Three quarks of masses 1, 2 and 8 with linear forces alone

In the 3D continuum (ħ = 1), with no exchange symmetry imposed, H = p₁²/2 + p₂²/4 + p₃²/16 + Σ rᵢⱼ. Bound the lowest energy E at zero total momentum.

Final and intermediate bounds are rounded outwards (lower ones down, upper ones up), with their coefficients rounded in the safe direction. Gaps come from the printed numbers.

1. Sharing the kinetic energy. Each of these momenta is conjugate to its pair's separation, and is squared using p₁ + p₂ + p₃ = 0:
k₁₂ = 0.6p₁ − 0.4p₂, k₁₂² = 0.6p₁² + 0.4p₂² − 0.24p₃²
k₁₃ = 3p₁/4 − p₃/4, k₁₃² = 3p₁²/4 − 3p₂²/16 + p₃²/4
k₂₃ = 2p₂/3 − p₃/3, k₂₃² = −2p₁²/9 + 2p₂²/3 + p₃²/3
The kinetic energy is at least 0.439k₁₂² + 0.38k₁₃² + 0.218k₂₃², term by term:
p₁²: 0.6·0.439 + (3/4)·0.38 − (2/9)·0.218 ≤ 1/2
p₂²: 0.4·0.439 − (3/16)·0.38 + (2/3)·0.218 ≤ 1/4
p₃²: −0.24·0.439 + (1/4)·0.38 + (1/3)·0.218 ≤ 1/16

2. The pairs. H is at least the sum of three pair Hamiltonians, each its ak² plus its potential. If φu > 0 and Q = r(h − ε)(φu)/φ ≥ 0, then h ≥ ε, by Barta's inequality. The polynomial u is the series solution of Q = 0, cut off and rounded down.
As 0.439 ≥ 1/2.28, pair 12 is at least h/2.28, with h = −∇² + 2.28r.
ε = 3.94, φ = exp(−2.5r): Q = −ru″ − (2 − 5r)u′ + (5 − 10.19r + 2.28r²)u.
Then u = 1 + 2.5r + 2.468r² + 1.152r³ gives Q ≥ 0.002r + 0.001r² + 3.5910r³ − 6.1119r⁴ + 2.6265r⁵ ≥ 0, as 6.1119² ≤ 4·3.5910·2.6265.
As 0.38 ≥ 1/2.64, pair 13 is at least h/2.64, with h = −∇² + 2.64r.
ε = 4.34, φ = exp(−2.7r): Q = −ru″ − (2 − 5.4r)u′ + (5.4 − 11.63r + 2.64r²)u.
Then u = 1 + 2.7r + 2.92r² + 1.54r³ gives Q ≥ 0.01r + 0.063r² + 6.432r³ − 10.21r⁴ + 4.065r⁵ ≥ 0, as 10.21² ≤ 4·6.432·4.065.
As 0.218 ≥ 1/4.59, pair 23 is at least h/4.59, with h = −∇² + 4.59r.
ε = 6.28, φ = exp(−3.2r): Q = −ru″ − (2 − 6.4r)u′ + (6.4 − 16.52r + 4.59r²)u.
Then u = 1 + 3.2r + 4.07r² + 2.48r³ gives Q ≥ 0.02r + 0.11r² + 10.93r³ − 22.29r⁴ + 11.38r⁵ ≥ 0, as 22.29² ≤ 4·10.93·11.38.
So E ≥ 3.94/2.28 + 4.34/2.64 + 6.28/4.59 ≥ 4.740.

3. A Gaussian. Take ψ = exp(−(r₁₂² + 2r₁₃² + 3r₂₃²)/2), and read its coefficients as conductances, with Laplacian
L = [3, −1, −2; −1, 4, −3; −2, −3, 5].
With node 3 grounded, its inverse is [4, 1; 1, 3]/11.
The resistances Rᵢⱼ are 5 (12), 4 (13) and 3 (23), over 11. Each component of rᵢⱼ has the variance Rᵢⱼ/2, so ⟨r⟩ = 2√(R/π) and ⟨1/r⟩ = 2/√(πR), while ⟨pᵢ²⟩ = 3Lᵢᵢ/2. The kinetic energy is (3/4)(3 + 4/2 + 5/8) = 135/32, and Σ⟨r⟩ = 2(√5 + √4 + √3)/√(11π) ≤ 2.0305.

4. The upper bound. Stretching that state by t gives ⟨H⟩ ≤ 135/(32t²) + 2.0305t. At t = 1.6, E ≤ 4.897.

Result: 4.740 ≤ E ≤ 4.897. The gap is 9.5% of the trial state's kinetic energy, (135/32)/1.6² ≈ 1.65. Exact pair levels, which guided each ε, would give 4.875, and a basis of Gaussians gives 4.885 (both uncertified).

Second case. With no exchange symmetry imposed, H = p₁²/2 + p₂²/4 + p₃²/16 + Σ (rᵢⱼ − 1/(10rᵢⱼ)).

1. Sharing the kinetic energy. As in the last case.

2. The pairs.
As 0.439 ≥ 1/2.28, pair 12 is at least h/2.28, with h = −∇² − 0.228/r + 2.28r.
ε = 3.68, φ = exp(−2.6r): Q = −ru″ − (2 − 5.2r)u′ + (4.972 − 10.44r + 2.28r²)u.
Then u = 1 + 2.48r + 2.46r² + 1.18r³ gives Q ≥ 0.012 + 0.02656r + 0.04392r² + 4.246r³ − 6.711r⁴ + 2.690r⁵ ≥ 0, as 6.711² ≤ 4·4.246·2.690.
As 0.38 ≥ 1/2.64, pair 13 is at least h/2.64, with h = −∇² − 0.264/r + 2.64r.
ε = 4.03, φ = exp(−2.7r): Q = −ru″ − (2 − 5.4r)u′ + (5.136 − 11.32r + 2.64r²)u.
Then u = 1 + 2.568r + 2.622r² + 1.279r³ gives Q ≥ 0.004448r + 0.006432r² + 4.3872r³ − 7.5562r⁴ + 3.3765r⁵ ≥ 0, as 7.5562² ≤ 4·4.3872·3.3765.
As 0.218 ≥ 1/4.59, pair 23 is at least h/4.59, with h = −∇² − 0.459/r + 4.59r.
ε = 5.62, φ = exp(−3.2r): Q = −ru″ − (2 − 6.4r)u′ + (5.941 − 15.86r + 4.59r²)u.
Then u = 1 + 2.97r + 3.46r² + 1.86r³ gives Q ≥ 0.001 + 0.03277r + 0.00966r² + 5.518r³ − 13.62r⁴ + 8.537r⁵ ≥ 0, as 13.62² ≤ 4·5.518·8.537.
So E ≥ 3.68/2.28 + 4.03/2.64 + 5.62/4.59 ≥ 4.364.

3. A Gaussian. Take ψ = exp(−(r₁₂² + 2r₁₃² + 3r₂₃²)/2), and read its coefficients as conductances, with Laplacian
L = [3, −1, −2; −1, 4, −3; −2, −3, 5].
With node 3 grounded, its inverse is [4, 1; 1, 3]/11.
The resistances Rᵢⱼ are 5 (12), 4 (13) and 3 (23), over 11. The kinetic energy is (3/4)(3 + 4/2 + 5/8) = 135/32, Σ⟨1/r⟩ = 2√(11/π)·(1/√5 + 1/√4 + 1/√3) ≥ 5.7055, and Σ⟨r⟩ = 2(√5 + √4 + √3)/√(11π) ≤ 2.0305.

4. The upper bound. Stretching that state by t gives ⟨H⟩ ≤ 135/(32t²) + 2.0305t − 0.57055/t. At t = 1.55, E ≤ 4.536.

Result: 4.364 ≤ E ≤ 4.536. The gap is 9.8% of the trial state's kinetic energy, (135/32)/1.55² ≈ 1.76. Exact pair levels would give 4.502, and a basis of Gaussians gives 4.515 (both uncertified).